Frustrating spins 1/2 on a 13-site fragment of the triangular lattice

All 13 sites have spin s = 1/2. H = Σ J Sᵢ·Sⱼ over 24 bonds:
J = 1 on 1–2, 2–3, 2–4, 2–5, 4–6, 4–7, 5–7, 5–8, 6–9, 7–9, 7–10, 8–10, 9–12, 10–12, 11–12, 12–13
J = x on 1–4, 3–5, 4–5, 6–7, 7–8, 9–10, 9–11, 10–13
As x rises from 0, bound the first point x* at which the ground state's total spin changes.

Bounds are rounded outwards (lower ones down, upper ones up), and the intercepts and slopes of the states' lines are rounded up. Percentages come from the printed bounds.

Write H = A + xB. For x ≤ 0, Lieb–Mattis applies to the sublattices {1,3,4,5,9,10,11,13} and {2,6,7,8,12}, of spins 8×1/2 = 4 and 5×1/2 = 5/2, so S = 3/2. Let E be the lowest energy with S = 3/2, and F that of the other 6 sectors. Certified diagonalization (0.2 s) gives, at x = 0:
S | multiplets | energy ≥ | slope ⟨B⟩ ≤
1/2 | 429 | −5.878 | 1.297
3/2 | 572 | −6.042 | 1.563
5/2 | 429 | −5.164 | 1.620
7/2 | 208 | −3.886 | 1.557
9/2 | 65 | −1.787 | 1.719
The 2 sectors left out have energy ≥ 0.861.

Split B into solvable pieces, with S(…) summing spins:
  0.5 S₄·S(1,5) ≥ −0.5×(1/2)×(1 + 1) = −0.5; likewise S₅·S(3,4), S₉·S(10,11) and S₁₀·S(9,13)
  S₇·S(6,8) ≥ −(1/2)×(1 + 1) = −1
  0.5 S₁·S₄ ≥ −0.5×(1/2)×(1/2 + 1) = −0.375; likewise S₃·S₅, S₉·S₁₁ and S₁₀·S₁₃
Pairs in several pieces get their full J: 2×0.5 = 1 on 1–4, 4–5 (and pairs equivalent by symmetry). So B ≥ −4×0.5 − 1 − 4×0.375 = −4.5. By Weyl, F ≥ −5.878 − 4.5x while E's state at x = 0 gives E ≤ −6.041 + 1.563x, so x* ≥ 0.163/6.063 ≥ 0.0268.

E and F are concave, so they lie above their chords and below their states' lines ⟨A⟩ + x⟨B⟩. The spin holds while one of E's lines is under F's chords, and has changed once one of F's lines is under E's chords. A coarse scan first finds the spin changed at x = 1, so start there.
x = 1: E ≥ −5.361 with line −3.767 − 1.593x, and F ≥ −5.655 (S = 1/2) with line −3.924 − 1.729x.
  −6.041 + 1.563x minus F's chord is −0.163 at 0 and 1.177 at 1, so x* ≥ 1×0.163/1.34 ≥ 0.12.
  −3.924 − 1.729x minus E's chord is 2.118 at 0 and −0.292 at 1, so x* ≤ 1×2.118/2.41 ≤ 0.88.
x = 0.5: E ≥ −5.375 with line −5.873 + 0.999x, and F ≥ −5.347 (S = 1/2) with line −5.714 + 0.738x.
  [0, 0.5] is safe: at worst, where two of E's lines meet at 0.168/0.564, −5.575 < −5.562.
  −5.873 + 0.999x minus F's chord is −0.0265 at 0.5 and 0.781 at 1, so x* ≥ 0.5 + 0.5×0.0265/0.8075 ≥ 0.51.
  −3.924 − 1.729x minus E's chord is 0.5865 at 0.5 and −0.292 at 1, so x* ≤ 0.5 + 0.5×0.5865/0.8785 ≤ 0.84.
x = 0.7: E ≥ −5.224 with line −5.537 + 0.45x, and F ≥ −5.321 (S = 1/2) with line −4.96 − 0.514x.
  −5.873 + 0.999x minus F's chord is −0.0265 at 0.5 and 0.1473 at 0.7, so x* ≥ 0.5 + 0.2×0.0265/0.1738 ≥ 0.530.
  −4.96 − 0.514x minus E's chord is 0.158 at 0.5 and −0.0958 at 0.7, so x* ≤ 0.5 + 0.2×0.158/0.2538 ≤ 0.625.
x = 0.6: E ≥ −5.286 with line −5.747 + 0.771x, and F ≥ −5.286 (S = 1/2) with line −5.162 − 0.204x.
  −5.747 + 0.771x minus F's chord is −0.0145 at 0.5 and 0.0016 at 0.6, so x* ≥ 0.5 + 0.1×0.0145/0.0161 ≥ 0.590.
  −5.162 − 0.204x minus E's chord is 0.0016 at 0.6 and −0.0808 at 0.7, so x* ≤ 0.6 + 0.1×0.0016/0.0824 ≤ 0.602.
x = 0.595: E ≥ −5.2894 with line −5.7555 + 0.7836x, and F ≥ −5.2858 (S = 1/2) with line −5.5949 + 0.5196x.
  [0.5, 0.595] is safe: at worst, at 0.595, −5.289 < −5.286.
  −5.7555 + 0.7836x minus F's chord is −0.003458 at 0.595 and 0.00066 at 0.6, so x* ≥ 0.595 + 0.005×0.003458/0.004118 ≥ 0.5991.
x = 0.5996: E ≥ −5.2858 with line −5.7482 + 0.7715x, and F ≥ −5.285 (S = 1/2) with line −5.163 − 0.2033x.
  [0.595, 0.5996] is safe: at worst, at 0.5996, −5.2856 < −5.2850.
  −5.7555 + 0.7836x minus F's chord is −0.00065344 at 0.5996 and 0.00066 at 0.6, so x* ≥ 0.5996 + 0.0004×0.00065344/0.00131344 ≥ 0.5997.
  −5.163 − 0.2033x minus E's chord is 0.00102 at 0.6 and −0.08131 at 0.7, so x* ≤ 0.6 + 0.1×0.00102/0.08233 ≤ 0.6013.

So 0.5997 ≤ x* ≤ 0.6013. The width is 0.27% of the lower end, and Weyl's bound reached 4.5% of that end. To first order in x, S = 1/2 would cross at (−5.878 + 6.042)/(1.563 − 1.297) ≈ 0.617. Classical spins start to cant near 0.449. Further diagonalization finds a ground state with S = 1/2 at x = 0.603, 1, 1.5, 2, 3, 5 and 10.